NH₂⁸⁺ as an isosceles triangle with an apex of 75°, lowest π state: a lower bound from the local energy, built term by term

An electron moves around these fixed nuclei, with positions (x, y, z) in bohr:
  1: charge 7 at (−0.003, 0, 0)
  2: charge 1 at (0.473, 0.365, 0)
  3: charge 1 at (0.473, −0.365, 0)
E is the lowest level that is odd in z. In atomic units, without the constant repulsion between the nuclei, H = −∇²/2 + V, where V is the sum over the nuclei of −(charge)/(distance from the nucleus). The lowest such state is χ = z times a positive function, as it has no nodes beyond those that its symmetry forces. Since ∇²χ = 0, ∇²(χf) = χΔf, where Δf = ∇²f + 2∇χ·∇f/χ.
A variational calculation with many Gaussians gives E ≈ −8.678 (computed). The task is to prove a lower bound without a basis set.

Terms that are alike share a coefficient, and are written as sums:
  Σ is over all the nuclei
  Σ_A is over nucleus 1
  Σ_B is over nuclei 2 and 3
  Σ_K is over the pairs (1, 2) and (1, 3), 0.60 apart
  Σ_L is over the pair (2, 3), 0.73 apart
  Σ_T is over the triple (1, 2, 3)
Inside a sum, a, b and d are the electron's distances from the first, second and third nucleus. So |∇a| = 1 and Δa = 4/a, and c = ∇a·∇b is the cosine of the angle between the directions to the two nuclei. Also r² = x² + y² + z².

The local energy of φ = χ exp(−S) is
  W = Hφ/φ = V + ΔS/2 − |∇S|²/2.
For any state ψ of this symmetry, integration by parts gives ⟨ψ|H − W|ψ⟩ = ∫|∇ψ − ψ∇φ/φ|²/2 ≥ 0, so E ≥ inf W (Barta's inequality). Here S must be finite inside the region. It may have cusps, but no kink across a surface, which would add a delta function to W. W is concave in the coefficients of S, so optimizing them is a convex problem with one constraint for each configuration, and only a few constraints are active. Adding a multiple of f to S changes W at the rate Δf/2 − ∇S·∇f. It can raise the best bound by at most its coefficient times the sum of these rates, weighted by the active constraints' Lagrange multipliers. Limits are for ε → 0⁺. Where W diverges, the constraint is that its leading coefficient is not negative, and the rates are those of that coefficient. The rates use the printed coefficients. Multipliers and optimized values are only computed. The multipliers add up to 1, apart from those where W diverges, and negligible ones are left out. “Proved” means that W ≥ the bound was verified for all configurations by interval arithmetic on boxes, with 1/r as a coordinate far away, and with each pole bounded through its coefficient. Proved bounds are rounded down, and the gaps and their percentages come from the bounds and E as printed.

Start with S = α Σ_A(a) + β Σ_B(a), a product of orbitals on all the nuclei. W's poles at the nuclei must not be negative, so α ≥ 7/2 and β ≥ 1/2. But far away all the ∇a are parallel, so |∇S|² tends to at least 81/4, and the best bound is only −81/8. S needs each cusp only near its own nucleus.

Each new term comes from a scan of simple ones, with additive constants sized from the variational calculation. Every candidate in turn is added, with all the coefficients roughly optimized, and one is picked by how close its bound comes to the computed E, with a penalty for a long formula. The other candidates shown are sampled afterwards, favouring those that gain, but leaving out any that beat it or nearly tie. Pairs of the candidates shown are tried too, though some may be skipped. A pair is kept only if it looks clearly better than those tried that include the term picked and have no tiny coefficient. The search also tries dropping a term that it added earlier, or changing any additive constant in it. These tries are reported only when they are adopted.

Round 1. About 190 candidates are tried for a term γf, including these:
  f = Σ_K(1/(a² + b²)), Δf = Σ_K(−20/(a² + b²)² + 8a²/(a² + b²)³ + 8b²/(a² + b²)³ + 16abc/(a² + b²)³).
  f = ln(5 Σ_A(exp(−2a)) + Σ_B(exp(−2a))).
  f = Σ_A(1/(0.1 + a²)), Δf = Σ_A(8a²/(0.1 + a²)³ − 10/(0.1 + a²)²).
  f = Σ_K(1/(a + b)), Δf = Σ_K(−4/(a(a + b)²) − 4/(b(a + b)²) + 4(1 + c)/(a + b)³).
  f = Σ_K(ln(0.3 + ab)), Δf = Σ_K(4a/(b(0.3 + ab)) + 4b/(a(0.3 + ab)) + 2c/(0.3 + ab) − a²/(0.3 + ab)² − b²/(0.3 + ab)² − 2abc/(0.3 + ab)²).
  f = Σ_K(ab/(0.5 + a + b)), Δf = Σ_K(4a/(b(0.5 + a + b)) + 4b/(a(0.5 + a + b)) + 2c/(0.5 + a + b) − 2a(3 + c)/(0.5 + a + b)² − 2b(3 + c)/(0.5 + a + b)² + 4ab(1 + c)/(0.5 + a + b)³).
With all the coefficients optimized again:
  f | best γ | bound
  Σ_K(1/(a² + b²)) | no gain (meaning under about 1% of what is left to gain)
  ln(5 Σ_A(exp(−2a)) + Σ_B(exp(−2a))) | −0.62 | −8.79
  Σ_A(1/(0.1 + a²)) | no gain
  Σ_K(1/(a + b)) | −0.013 | −9.75
  Σ_K(ln(0.3 + ab)) | 0.26 | −9.11
  Σ_K(ab/(0.5 + a + b)) | 0.83 | −8.90
Keep ln(5 Σ_A(exp(−2a)) + Σ_B(exp(−2a))), so that S = α Σ_A(a) + β Σ_B(a) + γ ln(5 Σ_A(exp(−2a)) + Σ_B(exp(−2a))).
With γ = −0.62, β = 0.15 and α = 2.46, E ≥ −8.789 is proved, which leaves a gap of 0.11 to the computed E.
At the optimum, the active constraints are:
  (1) (0.35, 0, 0.54), 0.65 from nucleus 1: multiplier 0.7
  (2) (−0.37, 0, 0), 0.37 from nucleus 1: multiplier 0.3

Round 2. About 180 candidates are tried for a term δf, including these:
  f = z²/(0.3 + r²)², Δf = 6/(0.3 + r²)² − 36z²/(0.3 + r²)³ + 24r²z²/(0.3 + r²)⁴.
  f = Σ_K(a/(2 + b)), Δf = Σ_K(4/(a(2 + b)) − 4a/(b(2 + b)²) − 2c/(2 + b)² + 2a/(2 + b)³).
  f = Σ_K(ab/(2 + a + b)), Δf = Σ_K(4a/(b(2 + a + b)) + 4b/(a(2 + a + b)) + 2c/(2 + a + b) − 2a(3 + c)/(2 + a + b)² − 2b(3 + c)/(2 + a + b)² + 4ab(1 + c)/(2 + a + b)³).
  f = z²/(0.1 + r²)², Δf = 6/(0.1 + r²)² − 36z²/(0.1 + r²)³ + 24r²z²/(0.1 + r²)⁴.
With all the coefficients optimized again:
  f | rates at (1), (2) | weighted sum | best δ | bound
  z²/(0.3 + r²)² | −2.3, 16 | 3.2 | 0.0011 | −8.784
  Σ_K(a/(2 + b)) | −0.68, 0.96 | −0.19 | −0.30 | −8.731
  Σ_K(ab/(2 + a + b)) | 0.038, 0.68 | 0.23 | 0.43 | −8.708
  z²/(0.1 + r²)² | 0.45, 53 | 16 | 0.00038 | −8.782
Keep Σ_K(ab/(2 + a + b)), so that S = α Σ_A(a) + β Σ_B(a) + γ ln(5 Σ_A(exp(−2a)) + Σ_B(exp(−2a))) + δ Σ_K(ab/(2 + a + b)).
With δ = 0.42, γ = −0.41, β = 0.138 and α = 2.621, E ≥ −8.71 is proved, which leaves a gap of 0.032.
At the optimum, the active constraints are:
  (1) (0.18, 0, 0.34), 0.39 from nucleus 1: multiplier 0.4
  (2) (−0.53, 0, 0), 0.53 from nucleus 1: multiplier 0.33
  (3) (1.2, 0, 0), 0.81 from nuclei 2 and 3: multiplier 0.27

Round 3. About 170 candidates are tried for a term ηf, including these:
  f = ln(Σ(1/(0.3 + a)²)), for which, with m for the sum, ∇m = Σ((−2/(0.3 + a)³)∇a), Δm = Σ(6/(0.3 + a)⁴ − 8/(a(0.3 + a)³)) and Δf = Δm/m − |∇m|²/m².
  f = Σ_T(ln(a + b + d)).
  f = Σ_T(abd/(a + b + d)²).
  f = ln(Σ(1/(0.3 + a)⁴)), for which, with m for the sum, ∇m = Σ((−4/(0.3 + a)⁵)∇a), Δm = Σ(20/(0.3 + a)⁶ − 16/(a(0.3 + a)⁵)) and Δf = Δm/m − |∇m|²/m².
  f = Σ_L(1/(a² + b²)), Δf = Σ_L(−20/(a² + b²)² + 8a²/(a² + b²)³ + 8b²/(a² + b²)³ + 16abc/(a² + b²)³).
  f = ln(Σ(1/(1 + a)⁴)), for which, with m for the sum, ∇m = Σ((−4/(1 + a)⁵)∇a), Δm = Σ(20/(1 + a)⁶ − 16/(a(1 + a)⁵)) and Δf = Δm/m − |∇m|²/m².
With all the coefficients optimized again:
  f | rates at (1), (2), (3) | weighted sum | best η | bound
  ln(Σ(1/(0.3 + a)²)) | −1.6, 2.7, 3.1 | 1.1 | 0.011 | −8.699
  Σ_T(ln(a + b + d)) | 2.94, −2.07, −2.05 | −0.061 | no gain
  Σ_T(abd/(a + b + d)²) | 0.050, −0.11, −0.17 | −0.062 | −0.26 | −8.699
  ln(Σ(1/(0.3 + a)⁴)) | −0.49, 4.9, 6.8 | 3.3 | 0.0052 | −8.695
  Σ_L(1/(a² + b²)) | −5.0, 2.5, 4.5 | 0.04 | no gain
  ln(Σ(1/(1 + a)⁴)) | −2.5, 2.5, 3.7 | 0.82 | 0.020 | −8.698
Keep ln(Σ(1/(0.3 + a)⁴)), so that S = α Σ_A(a) + β Σ_B(a) + γ ln(5 Σ_A(exp(−2a)) + Σ_B(exp(−2a))) + δ Σ_K(ab/(2 + a + b)) + η ln(Σ(1/(0.3 + a)⁴)).
With η = 0.005, δ = 0.38, γ = −0.471, β = 0.135 and α = 2.553, E ≥ −8.6961 is proved, which leaves a gap of 0.018.
At the optimum, the active constraints are:
  (1) (0.1, 0, 0.43), 0.44 from nucleus 1: multiplier 0.66
  (2) (1.6, 0, 0), 1.2 from nuclei 2 and 3: multiplier 0.17
  (3) (−0.54, 0, 0), 0.54 from nucleus 1: multiplier 0.14
  (4) (−0.4, 0.3, 0), 0.50 from nucleus 1: multiplier 0.03
  (5) (0.473 + ε, 0.365, 0), on nucleus 2: εW → 2β − 1.46γ + 0.461δ − 26.2η − 1 (to three digits), multiplier 0.13

Round 4. About 160 candidates are tried for a term ζf, including these:
  f = Σ_A(√(0.3 + a²)), Δf = Σ_A(5/√(0.3 + a²) − a²/((0.3 + a²)√(0.3 + a²))).
  f = Σ_A(√(0.1 + a²)), Δf = Σ_A(5/√(0.1 + a²) − a²/((0.1 + a²)√(0.1 + a²))).
  f = ln(Σ(exp(−4a))), for which, with m for the sum, ∇m = Σ((−4 exp(−4a))∇a), Δm = Σ((16 − 16/a) exp(−4a)) and Δf = Δm/m − |∇m|²/m².
One more from the sample is left out, because its weighted sum of rates is unreliable.
With all the coefficients optimized again:
  f | rates at (1), (2), (3), (4), (5) | weighted sum | best ζ | bound
  Σ_A(√(0.3 + a²)) | 0.95, −2.6, 0.15, 0.42, 0 | 0.22 | 0.0039 | −8.6949
  Σ_A(√(0.1 + a²)) | 0.99, −2.7, −0.021, 0.31, 0 | 0.20 | 0.0041 | −8.6949
  ln(Σ(exp(−4a))) | −0.98, 9.5, 2.5, 1.4, −7.0 | 0.45 | 0.012 | −8.6899
Keep ln(Σ(exp(−4a))), so that S = α Σ_A(a) + β Σ_B(a) + γ ln(5 Σ_A(exp(−2a)) + Σ_B(exp(−2a))) + δ Σ_K(ab/(2 + a + b)) + η ln(Σ(1/(0.3 + a)⁴)) + ζ ln(Σ(exp(−4a))).
With ζ = 0.0124, η = 0.0053, δ = 0.38, γ = −0.542, β = 0.1303 and α = 2.469, E ≥ −8.6905 is proved, which leaves a gap of 0.013.

In all, S = 2.469 Σ_A(a) + 0.1303 Σ_B(a) − 0.542 ln(5 Σ_A(exp(−2a)) + Σ_B(exp(−2a))) + 0.38 Σ_K(ab/(2 + a + b)) + 0.0053 ln(Σ(1/(0.3 + a)⁴)) + 0.0124 ln(Σ(exp(−4a)))
gives E ≥ −8.6905. The gap is 0.14% of the binding energy, −E.